A lower bound on the ²P° energy of Fe¹⁹⁺ from three moments of the distance between electrons

In Fe¹⁹⁺, N = 7 electrons move around a fixed nucleus of charge Z = 26. In atomic units their nonrelativistic Hamiltonian is H = Σ h_i + Σ 1/r_ij, with h = −½∇² − Z/r and the second sum over the 21 pairs. We bound E, the lowest energy with total spin S = 1/2, orbital angular momentum L = 1 and odd parity, in the continuum and not just in a basis set. H conserves those and the z components of S and L, so we fix them all. States and levels of H always mean those of this sector. Working is shown rounded, but the final bounds have been verified in interval arithmetic from the exact integrals. Bounds on E are rounded outwards, and the windows between them come from the printed numbers. Some other working uses unrounded values, so its last digits may not match, and a number printed as zero may only be small.

Shells and pairs
The levels of h are −Z²/2n², which is −338 for the K shell (1s) and −84.5 for the L shell (2s and 2p). Call everything orthogonal to them external, or X. There h ≥ −Z²/18 = −37.6. The lowest occupation of the shells is K²L⁵, with a one-electron energy of −(13/8)Z² = −1098.5. It has two ²P° terms, from the configurations A = 1s² 2s² 2p³ and B = 1s² 2p⁵.

The mean of any function of r₁₂ in a pair state is a combination of the direct and exchange radial integrals F^k and G^k of its k-th Legendre component. For Z = 1 these are:
integral | r₁₂ | 1/r₁₂ | 1/r₁₂²
F⁰(1s,1s) | 35/16 | 5/8 | 2/3
F⁰(1s,2s) | 1007/162 | 17/81 | 0.09007
G⁰(1s,2s) | −896/19683 | 16/729 | 512/10935
F⁰(1s,2p) | 2549/486 | 59/243 | 0.08833
G¹(1s,2p) | −896/2187 | 112/2187 | 256/3645
F⁰(2s,2s) | 2167/256 | 77/512 | 4/105
F⁰(2s,2p) | 2001/256 | 83/512 | 17/420
G¹(2s,2p) | −837/256 | 45/512 | 3/56
F⁰(2p,2p) | 1815/256 | 93/512 | 11/210
F²(2p,2p) | −165/256 | 45/512 | 2/21

They scale as 1/Z, Z and Z². Here are the pair states at Z = 26, with the mean number of pairs that the ²P° terms have in each.
pair | number in A | number in B | integrals | ⟨r₁₂⟩ | ⟨1/r₁₂⟩ | ⟨1/r₁₂²⟩
1s² ¹S | 1 | 1 | F⁰ | 0.08413 | 16.25 | 450.7
1s2s ¹S | 1 | 0 | F⁰ + G⁰ | 0.2373 | 6.027 | 92.54
1s2s ³S | 3 | 0 | F⁰ − G⁰ | 0.2408 | 4.886 | 29.23
1s2p ¹P° | 3/2 | 5/2 | F⁰ + (1/3)G¹ | 0.1965 | 6.757 | 75.54
1s2p ³P° | 9/2 | 15/2 | F⁰ − (1/3)G¹ | 0.2070 | 5.869 | 43.88
2s² ¹S | 1 | 0 | F⁰ | 0.3256 | 3.910 | 25.75
2s2p ¹P° | 3/2 | 0 | F⁰ + (1/3)G¹ | 0.2587 | 4.977 | 39.43
2s2p ³P° | 9/2 | 0 | F⁰ − (1/3)G¹ | 0.3425 | 3.453 | 15.29
2p² ¹S | 2/3 | 2/3 | F⁰ + (2/5)F² | 0.2628 | 5.637 | 61.16
2p² ³P | 3/2 | 6 | F⁰ − (1/5)F² | 0.2776 | 4.266 | 22.53
2p² ¹D | 5/6 | 10/3 | F⁰ + (1/25)F² | 0.2717 | 4.814 | 37.98
The pairs 2s² ¹S and 2p² ¹S have the same symmetry. The element between them, −G¹(2s,2p)/√3, is 0.07260 for r₁₂, −1.319 for 1/r₁₂ and −20.91 for 1/r₁₂². That is all that connects A and B, with a factor √6/3.

The upper bound
Summed over the pairs, the repulsion is 16.25 + 6.027 + 3·4.886 + (3/2)·6.757 + (9/2)·5.869 + 3.910 + (3/2)·4.977 + (9/2)·3.453 + (2/3)·5.637 + (3/2)·4.266 + (5/6)·4.814 = 114.6 in A, likewise 122.6 in B, and −1.1 between them. The lower eigenvalue of that matrix is 114.4, so the hydrogenic state has the energy −984.1. With Z − q in place of Z in its orbitals, it has −(13/8)(Z² − q²) + 4.401(Z − q). That is least at q = 1.35, and gives E ≤ −987.0. Hydrogenic orbitals with the separate charges 25.7 for 1s, 24.3 for 2s and 23 for 2p, made orthogonal in order of n, give E ≤ −988.7 from A alone.

A first lower bound
Bazley's inequality says that 1/r₁₂ ≥ Π(Π r₁₂ Π)⁻¹Π for any projector Π on pair states. For each pair we may choose Π according to where the other electrons are, since that commutes with everything that acts on the pair. Take Π to project on the KK, KL or LL pair states, whichever makes the number of K electrons 2. The resulting Hamiltonian conserves the occupation of the shells. With two K electrons, each pair within the K and L shells keeps a repulsion of 1/⟨r₁₂⟩. The exception is 2s² ¹S with 2p² ¹S, whose 2 × 2 matrix has to be inverted. That gives them 3.273 and 4.055, with −0.9044 between them. All other pairs keep nothing.

In K²L⁵ the repulsion kept is 11.89 + 4.214 + 3·4.152 + (3/2)·5.090 + (9/2)·4.831 + 3.273 + (3/2)·3.865 + (9/2)·2.919 + (2/3)·4.055 + (3/2)·3.602 + (5/6)·3.681 = 91.3 in A, likewise 97.4 in B, and −0.7 between them. The lower eigenvalue of that matrix is 91.2, which gives an energy of −1007.3. In K²L⁴X, the K and L electrons must have spin 0 or 1. Of such terms, 1s² 2s² 2p² with 1s² 2p⁴ ³P keeps the least repulsion, 11.89 + 4.214 + 3·4.152 + 5.090 + 3·4.831 + 3.273 + 3.865 + 3·2.919 + 3.602 = 67.6 in 1s² 2s² 2p², likewise 72.9 in 1s² 2p⁴, and −0.5 between them. The lower eigenvalue of that matrix is 67.6. In the same way, each other occupation that occurs in the sector has a floor under its energy.
occupation | one-electron energy ≥ | lowest term | repulsion kept | floor
K²L⁴X | −1051.6 | 1s² 2s² 2p² with 1s² 2p⁴ ³P | 67.6 | −984.0
K²L³X² | −1004.6 | 1s² 2s² 2p with 1s² 2p³ ²P° | 47.8 | −956.8
KL⁶ | −845.0 | – | 0 | −845.0
KL⁵X | −798.1 | – | 0 | −798.1
KL⁴X² | −751.1 | – | 0 | −751.1
L⁷ | −591.5 | – | 0 | −591.5
L⁶X | −544.6 | – | 0 | −544.6
L⁵X² | −497.6 | – | 0 | −497.6
Of the remaining occupations that symmetry doesn't rule out, K²L²X³ has the lowest floor, −926.0.
Every floor is higher, so E ≥ −1007.3.

Spending the spare energy
The other occupations have energy to spare, and we can trade it for more repulsion in the lowest one. Write V = 1/r₁₂, W = Π(Π r₁₂ Π)⁻¹Π and Q = 1 − Π. Bazley's inequality loses Δ = ΠVΠ − W. For any operator Y, expanding (1 − r₁₂Y)†V(1 − r₁₂Y) ≥ 0 gives V ≥ Y + Y† − Y†r₁₂Y. With Y = (1 − τ)W + τVΠ, that is V ≥ ΠVΠ − (1 − τ)²Δ + τ(QVΠ + ΠVQ). The last term takes the pair out of Π, and we remove it by completing a square with any κ > 0:
V ≥ ΠVΠ − (1 − τ)²Δ − τ²σ²/κ − κQ, where σ² = ΠV²Π − (ΠVΠ)².
The best τ is Δκ/(Δκ + σ²), which recovers τΔ. In return, a pair that is outside Π now attracts with strength κ. We use this only where the other electrons' shells are those of K²L⁵ less a pair in Π, with its own κ and τ for KK, KL and LL pairs, and keep Bazley's inequality elsewhere.

For example, 1s2p ³P° has Δ = 5.869 − 1/0.2070 = 1.04 and σ² = 43.88 − 5.869² = 9.44. For small κ a class of pairs recovers about κΔ²/σ². Summed over the pairs:
pairs | Δ | σ² | Δ²/σ² in A
KK | 4.36 | 187 | 0.10
KL | 11.2 in A, 11.9 in B | 160 in A, 146 in B | 0.78
LL | 7.70 in A, 8.82 in B, −0.339 between | 83.2 in A, 93.8 in B, −6.79 between | 0.71

Each other occupation pays for every pair whose removal leaves the same shells as removing a pair from K²L⁵. Its spare energy, the height of its floor above −1007.3, has to cover both that payment and the gain in the bound.
occupation | spare energy | payment
K²L⁴X | 23.3 | 2κ_KL + 4κ_LL
K²L³X² | 50.5 | κ_LL
KL⁶ | 162.3 | 6κ_KK + 15κ_KL
KL⁵X | 209.2 | κ_KK + 5κ_KL
KL⁴X² | 256.2 | κ_KL
L⁷ | 415.8 | 21κ_KK
L⁶X | 462.7 | 6κ_KK
L⁵X² | 509.7 | κ_KK

The occupation with the least to spare for each payment is K²L⁴X. A unit of its spare energy buys at first 0.78/2 = 0.39 from KL pairs or 0.71/4 = 0.18 from LL pairs. It pays nothing for KK pairs, so only the other occupations limit κ_KK. We optimize the prices in several forms, to two digits, and note which occupation has the least left over.
form | κ_KK | κ_KL | κ_LL | least left over | gain
all equal | 3.2 | 3.2 | 3.2 | K²L⁴X | 4.1
only KK pairs | 19 | 0 | 0 | L⁷ | 1.3
only KK and KL pairs | 3 | 9.3 | 0 | K²L⁴X | 4.7
only KK and LL pairs | 19 | 0 | 4.8 | K²L⁴X | 3.7
all free | 12 | 5.4 | 1.8 | K²L⁴X | 5.1

The proof
KK pairs: σ²/κ is 187/12 = 15.6, so take τ = 0.22 ≈ 4.36/(4.36 + 15.6). The loss is 0.78²·4.36 + 0.22²·15.6 = 3.41.
KL pairs: σ²/κ is 160/5.4 = 29.6, so take τ = 0.27 ≈ 11.2/(11.2 + 29.6). The loss is 0.73²·11.2 + 0.27²·29.6 = 8.11 in A, 8.33 in B.
LL pairs: σ²/κ is 83.2/1.8 = 46.2, so take τ = 0.14 ≈ 7.70/(7.70 + 46.2). The loss is 0.86²·7.70 + 0.14²·46.2 = 6.60 in A, 7.54 in B, −0.324 between.
So K²L⁵ keeps a repulsion of 96.4 in A, 103.3 in B and −0.8 between them, with the lower eigenvalue 96.4, for an energy of −1002.1. After paying, the lowest other floors are −984.0 − 2·5.4 − 4·1.8 = −1002.0 for K²L⁴X, −845.0 − 6·12 − 15·5.4 = −998.0 for KL⁶ and −956.8 − 1.8 = −958.6 for K²L³X².

Result
−1002.2 ≤ E ≤ −988.7. The window of 13.5 is 12% of the hydrogenic state's repulsion, where Bazley's inequality alone left 18.6.